Weighted clusters for the spin-1/2 XXZ model on the pendant-spin hexagonal close-packed lattice, J = (0.5, −1, −1), Δ = 0.5

Spins 1/2 sit on the infinite hexagonal close-packed lattice with one extra site hanging from every site. Its 3D cell has four sites (A1, A2, B1, B2), and A1(1,0,0) is A1 shifted by (1,0,0) cells. Each cell's 14 bonds form three symmetry classes:
class 1, J₁ = 0.5: A1–A1(1,0,0), A1–A1(0,1,0), A1–A1(1,1,0), A2–A2(1,0,0), A2–A2(0,1,0), A2–A2(1,1,0) (in a layer, making sheets)
class 2, J₂ = −1: A1–A2, A1–A2(−1,0,0), A1–A2(0,1,0), A1–A2(0,0,−1), A1–A2(−1,0,−1), A1–A2(0,1,−1) (between layers, making a connected net)
class 3, J₃ = −1: A1–B1, A2–B2 (to the pendant sites, making dimers)
H = Σ J (SˣᵢSˣⱼ + SʸᵢSʸⱼ + Δ SᶻᵢSᶻⱼ) counts each bond once, with Δ = 0.5 and ħ = 1. Bound the ground-state energy per site, e.

Bounds are rounded outwards (lower ones down, upper ones up). Unless stated otherwise, gaps and percentages come from the printed numbers.

Let t₁, t₂, t₃ be the means of ⟨SˣSˣ + SʸSʸ⟩ over each class and z₁, z₂, z₃ those of ⟨SᶻSᶻ⟩ over each class. Then e = 0.75 t₁ − 1.5 t₂ − 0.5 t₃ + 0.375 z₁ − 0.75 z₂ − 0.25 z₃. One bond splits by its total Sᶻ, with levels −0.3125, 0.1875, 0.0625 in class 1; −0.375, 0.625, −0.125 in classes 2 and 3. Term by term, e ≥ −(3/2) × 0.3125 − 2 × 0.375 > −1.2188.

Any state bounds e from above. These repeat a unit along the given cell vectors, perhaps with commuting or disjoint gates on top, so that interval arithmetic can evaluate them on the infinite lattice.
optimized unit | repeated by | e ≤
twelve unentangled spins | (1,3,0) (1,0,0) (0,0,1) | −0.3415
twelve spins with 42 commuting gates exp(−iθSᶻSᶻ), one a bond, in local axes | (1,3,0) (1,0,0) (0,0,1) | −0.3529
one 12-site cluster | (1,3,0) (1,0,0) (0,0,1) | −0.3489
one 12-site cluster joined by two 4-site gates | (1,3,0) (1,0,0) (0,0,1) | −0.3508

For Anderson's cluster bound, spread one cell's total couplings, 3 for t₁, −6 for t₂, −2 for t₃, 1.5 for z₁, −3 for z₂ and −1 for z₃, over the matching terms in a cluster, to make an operator W. Averaged over its symmetry copies, ⟨W⟩ = 4e in the ground state, so e ≥ λ/4 for its lowest eigenvalue λ. The weights can be tuned, and other terms added with weights that cancel over equivalent places, since neither changes that average. These are six of 45 clusters tried with tuned weights, each the best trade-off of bound and simplicity in its size range, except V, picked as a weaker contrast:
I, a class-1 triangle with three of its 26 neighbours: A1, A1(1,0,0), A1(0,−1,0), B1(1,0,0), A2, A2(0,0,−1)
II, a class-2 bond with six of its 20 neighbours: A1, A2, B1, B2, A1(1,0,0), A1(0,−1,0), A2(−1,0,0), A2(0,1,0)
III, a class-2 bond with eight of its 20 neighbours: A1, A2, B1, B2, A1(0,0,1), A2(0,0,−1), A1(1,0,0), A1(0,−1,0), A2(−1,0,0), A2(0,1,0)
IV, a class-3 bond with ten of its twelve neighbours: A1, B1, A1(−1,−1,0), A1(−1,0,0), A2(−1,0,0), A2(−1,0,−1), A2(0,1,0), A2(0,1,−1), A1(0,1,0), A1(1,1,0), A2, A2(0,0,−1)
V, A1 with seven of its 13 neighbours and four further sites: A1, B1, A2, A2(−1,0,0), A2(0,1,0), A2(0,0,−1), A2(−1,0,−1), A2(0,1,−1), A1(0,0,1), A1(0,0,−1), B1(0,0,1), B1(0,0,−1)
VI, A1 with its 13 neighbours: A1, B1, A1(1,0,0), A1(−1,0,0), A1(0,1,0), A1(0,−1,0), A1(1,1,0), A1(−1,−1,0), A2, A2(−1,0,0), A2(0,1,0), A2(0,0,−1), A2(−1,0,−1), A2(0,1,−1)

The table has certified lower bounds on e, with the number of free weights in brackets. The gap is from a row's best bound to the best trial state's energy, relative to that energy's magnitude, 0.3529.
cluster | sites | bonds by class | equal weights | tuned weights | added pair terms | added four-site terms | gap | seconds
I | 6 | 3+6+1 | −0.4501 | −0.4310 (4) | none free | −0.4294 (14) | 22% | 0.3
II | 8 | 6+5+2 | −0.4855 | −0.4210 (4) | −0.4178 (6) | −0.4127 (22) | 17% | 0.5
III | 10 | 6+11+2 | −0.4367 | −0.4050 (8) | −0.4036 (12) | not run | 14% | 0.7
IV | 12 | 13+14+1 | −0.4923 | −0.3954 (16) | −0.3944 (28) | not run | 12% | 3
V | 12 | 6+12+3 | −0.4429 | −0.4398 (4) | −0.4374 (10) | −0.4365 (58) | 24% | 6
VI | 14 | 18+18+1 | −0.5044 | −0.3899 (8) | none free | not run | 10% | 6
On VI, tuned weights close 76% of the gap from −0.5044 and added pair terms none. The 10 sites of III beat the 12 of V by 0.0329.

Number the sites of III from 1 to 10. Each row's terms share its weight evenly.
for | terms | equal weight | mean in a ground state of that W | tuned weight
t₁ | 1–7, 1–8, 2–9, 2–10 | 2 | −0.244 | 2.012
t₁ | 7–8, 9–10 | 1 | 0.237 | 0.988
t₂ | 1–2 | −6/11 | −0.151 | −1.297
t₂ | 1–6, 2–5 | −12/11 | −0.156 | −0.84
t₂ | 1–9, 1–10, 2–7, 2–8 | −24/11 | 0.237 | −2.59
t₂ | 5–9, 5–10, 6–7, 6–8 | −24/11 | 0.319 | −1.273
t₃ | 1–3, 2–4 | −2 | 0.348 | −2
z₁ | 1–7, 1–8, 2–9, 2–10 | 1 | −0.062 | 1.627
z₁ | 7–8, 9–10 | 0.5 | 0.013 | −0.127
z₂ | 1–2 | −3/11 | 0.018 | −0.682
z₂ | 1–6, 2–5 | −6/11 | 0.042 | −0.425
z₂ | 1–9, 1–10, 2–7, 2–8 | −12/11 | −0.025 | −1.106
z₂ | 5–9, 5–10, 6–7, 6–8 | −12/11 | −0.100 | −0.787
z₃ | 1–3, 2–4 | −1 | −0.107 | −1
Equal weights let t₂ be −0.156 on 1–6 but 0.319 on the equivalent 5–9. Tuning gives these two terms the weights −0.42 and −0.32, and both means become 0.105 in a mixture of the tuned W's lowest states. For total Sᶻ = 0, 1, 2, 3, 4, W's lowest levels are −1.6198, −1.6199, −1.5409, −1.4751, −1.1277, and no other sector goes below the least of them. With these rounded weights, interval Cholesky factorization proves W ≥ −1.6200, so e ≥ −0.4050.

That optimum still tells apart operators that the lattice makes equivalent. Added terms equalize the sets (a) and (b) in turn.
set | added terms | mean just before its turn | weight
(a) | SˣSˣ + SʸSʸ on 1–4, 2–3 | 0.089 | −0.322
(a) | SˣSˣ + SʸSʸ on 3–6, 4–5 | 0.108 | 0.121
(a) | SˣSˣ + SʸSʸ on 3–9, 3–10, 4–7, 4–8 | 0.123 | 0.201
(b) | Sᶻ₁Sᶻ₄, Sᶻ₂Sᶻ₃ | −0.012 | 0.055
(b) | Sᶻ₄Sᶻ₅, Sᶻ₃Sᶻ₆ | −0.007 | 0.081
(b) | Sᶻ₄Sᶻ₇, Sᶻ₄Sᶻ₈, Sᶻ₃Sᶻ₉, Sᶻ₃Sᶻ₁₀ | −0.022 | −0.136
The 14 earlier weights are now 2.063, 0.937, −1.08, −0.876, −2.888, −1.156, −2, 1.588, −0.088, −0.596, −0.47, −1.196, −0.738, −1. With this rounding, W ≥ −1.6143, so e ≥ −0.4036, a gain of 0.0014. With unrounded weights, the two steps bring 84% and 16% of the gain.

The best lower bound is the table's entry for VI with tuned weights, whose certificate isn't printed. So −0.3899 ≤ e ≤ −0.3529, which is 0.0114 to 0.0484 below the unentangled state's −0.3415.
uncertified mean | optimum of cluster VI | best trial state | difference × coefficient in e
t₁ | −0.0288 | −0.0046 | 0.0182
t₂ | 0.1467 | 0.1451 | 0.0024
t₃ | 0.3555 | 0.2825 | 0.0365
z₁ | −0.0149 | −0.0072 | 0.0029
z₂ | −0.0110 | −0.0044 | −0.0050
z₃ | −0.1077 | −0.0355 | −0.0181
The last column adds up to 0.0369, which differs from cluster VI's gap of 0.0370 owing to rounding.

Retuning cluster IV, without added terms, at other values of Δ gives these bounds, beside some of its uncertified means:
Δ | e ≥ | z₁ | z₂ | z₃
−0.1 | −0.4414 | 0.002 | −0.02 | −0.13
0.1 | −0.4229 | −0.01 | −0.02 | −0.13
0.3 | −0.4074 | −0.02 | −0.02 | −0.12
0.7 | −0.3882 | −0.04 | −0.004 | −0.08
0.9 | −0.3891 | −0.05 | 0.004 | −0.03
1.3 | −0.4641 | −0.07 | 0.07 | 0.21
Used as a trial state at another Δ, the original ground state has energy e + (0.75 z₁ − 1.5 z₂ − 0.5 z₃)(Δ − 0.5), which can't be below that row's bound. Since e ≤ −0.3529, Δ = 0.9 gives 0.75 z₁ − 1.5 z₂ − 0.5 z₃ ≥ (−0.3891 + 0.3529)/0.4 ≥ −0.091 and Δ = −0.1 gives 0.75 z₁ − 1.5 z₂ − 0.5 z₃ ≤ (−0.4414 + 0.3529)/(−0.6) ≤ 0.148.